24 strictly correlated dipoles in a Gaussian dot with a Gaussian core

In the continuous plane, 24 dipoles have a density ρ that is the sum of a part ∝ exp(−r²), holding 1.5, and a part ∝ exp(−r²/25), holding 22.5. Pairs at distance d repel with w = 1/d³. V is the least mean repulsion of any plan, a joint distribution of the 24 positions with density ρ.

Bounds on V are rounded outwards (lower ones down, upper ones up), and percentages come from the printed numbers unless stated otherwise.

A first bound uses only ∫r²ρ = 1.5·1 + 22.5·25 = 564. As Σ_{i<j} d² = 24Σ|r_i|² − |Σr_i|², the mean d² of the 276 pairs is at most (2/23)·564 ≈ 49.0, and since w is falling and convex in d², V is at least 276 times w at that d²: V ≥ 0.80.

Upper bounds. The mean number N(r) within r is 1, 2, … at r = 0.693, 1.06, 1.41, 1.74, 2.06, 2.36, 2.65, 2.92, 3.18, 3.44, 3.70, 3.96, 4.23, 4.50, 4.79, 5.08, 5.40, 5.75, 6.13, 6.57, 7.10, 7.78, 8.82. Cut ρ into 2400 thin annuli of equal weight, deal them into 100 equally likely configurations, optimize each one's angles and rotate it at random. Placing dipoles at N(r) = t, 1 + t, 2 + t, … for 0 < t < 1 gives V ≤ 6.530, the zigzag t, 2 − t, 2 + t, 4 − t, 4 + t, … gives 6.347, and annealing the deal gives 6.258 (16 s).

Lower bounds. Suppose w ≥ g = u(r) + u(r′) + Σ_{l≤L} K_l(r, r′) cos lθ at all radii and mutual angles θ, where each kernel K_l is positive semidefinite. Summed over all pairs and self-pairs, its term is a sum of squared multipole moments, which average at least those of ρ (zero for l > 0). So V ≥ 23∫ρu + ½∬ρρK₀ − ½Σ∫ρK_l(r, r). A semidefinite program finds g in 22 radial splines, and interval arithmetic checks it everywhere, lowering it slightly where needed. Gaps to the best plan are relative to its repulsion:
L | unknowns | V ≥ | gap | time | g at r = r′ = 4
0 | 253 | 2.172 | 65% | 6 s | 0.00195
1 | 506 | 3.938 | 37% | 17 s | 0.00545 + 0.00659 cos θ
2 | 759 | 4.965 | 21% | 16 s | 0.01058 + 0.01621 cos θ + 0.00758 cos 2θ
3 | 1012 | 5.583 | 11% | 21 s | 0.01702 + 0.02835 cos θ + 0.01752 cos 2θ + 0.00779 cos 3θ
4 | 1265 | 5.913 | 5.5% | 25 s | 0.02364 + 0.03976 cos θ + 0.02708 cos 2θ + 0.01521 cos 3θ + 0.00619 cos 4θ
6 | 1771 | 6.181 | 1.2% | 39 s | 0.03525 + 0.06000 cos θ + 0.04436 cos 2θ + 0.02946 cos 3θ + 0.01718 cos 4θ + 0.00826 cos 5θ + 0.00289 cos 6θ
8 | 2277 | 6.224 | 0.54% | 68 s | 0.04075 + 0.06955 cos θ + 0.05281 cos 2θ + 0.03656 cos 3θ + 0.02304 cos 4θ + 0.01296 cos 5θ + 0.00624 cos 6θ + 0.00237 cos 7θ + 0.00054 cos 8θ
12 | 3289 | 6.227 | 0.50% | 150 s | 0.04082 + 0.06969 cos θ + 0.05291 cos 2θ + 0.03676 cos 3θ + 0.02319 cos 4θ + 0.01312 cos 5θ + 0.00637 cos 6θ + 0.00249 cos 7θ + 0.00067 cos 8θ + 0.00011 cos 9θ + 0.00009 cos 10θ + 0.00009 cos 11θ + 0.00006 cos 12θ

So 6.227 ≤ V ≤ 6.258. What follows is uncertified. In the best plan, multipole fluctuations account for 5% of the unrounded gap (l = 1), 5% (l = 2), 4% (l = 3), 3% (l = 4), 2% (l = 5) and 3% (l = 6). The rest is any other l, w − g on the plan's pairs, and discretization.

The bound's derivative approximates the Kantorovich potential v = δV/δρ; a trap −v would balance the repulsion. The last three columns are averages over the best plan, for a dipole at r and for the count within r:
r | N(r) | ρ | v − v(11) | outward force | distance to nearest neighbour | count's variance
0.29 | 0.20 | 0.72 | 2.82 | 0.77 | 1.3 | 0.2
0.52 | 0.60 | 0.65 | 2.60 | 1.1 | 1.3 | 0.2
1.5 | 3.28 | 0.31 | 1.50 | 0.88 | 1.5 | 0.2
2.3 | 5.78 | 0.23 | 0.987 | 0.48 | 1.8 | 0.2
3 | 8.30 | 0.20 | 0.719 | 0.33 | 2.0 | 0.8
3.6 | 10.60 | 0.17 | 0.551 | 0.25 | 2.3 | 0.5
4.3 | 13.26 | 0.14 | 0.397 | 0.19 | 2.5 | 0.2
5 | 15.72 | 0.11 | 0.278 | 0.14 | 2.7 | 0.2
5.9 | 18.41 | 0.071 | 0.170 | 0.096 | 2.9 | 0.6
7 | 20.83 | 0.040 | 0.0903 | 0.054 | 3.4 | 0.5
9.5 | 23.39 | 0.0077 | 0.0160 | 0.015 | 4.9 | 0.4
11 | 23.82 | 0.0023 | 0 | 0.0077 | 6.0 | 0.1

How closely the rounded series for g follow w at r = r′ = 4:
θ | w | L = 1 | L = 2 | L = 4 | L = 12
15° | 0.87829 | 0.01182 | 0.03280 | 0.09935 | 0.19366
30° | 0.11265 | 0.01116 | 0.02841 | 0.06852 | 0.09599
45° | 0.03485 | 0.01011 | 0.02204 | 0.03481 | 0.03402
60° | 0.01563 | 0.00875 | 0.01490 | 0.01168 | 0.01465
75° | 0.00866 | 0.00716 | 0.00821 | 0.00282 | 0.00864
90° | 0.00552 | 0.00545 | 0.00300 | 0.00275 | 0.00537
105° | 0.00391 | 0.00374 | −0.00018 | 0.00375 | 0.00391
120° | 0.00301 | 0.00216 | −0.00132 | 0.00234 | 0.00300
150° | 0.00217 | −0.00026 | 0.00033 | −0.00035 | 0.00217
180° | 0.00195 | −0.00114 | 0.00195 | 0.00194 | 0.00185

Each program's dual is a relaxed pair distribution. In any plan 24 + 2⟨Σ_{i<j} cos lθ⟩ is a mean square, but these distributions need to keep it nonnegative only for l ≤ L:
l | L = 1 | L = 2 | L = 4 | L = 12 | plan
1 | 0.6 | 0.2 | 0.7 | 0.1 | 0.8
2 | −517 | 2.0 | 0.4 | 1.8 | 1.6
3 | 89 | −486 | 1.6 | 1.0 | 1.5
4 | 543 | 112 | 6 | 9 | 9
5 | −81 | 54 | −381 | 6 | 5
6 | −461 | 469 | 145 | 5 | 6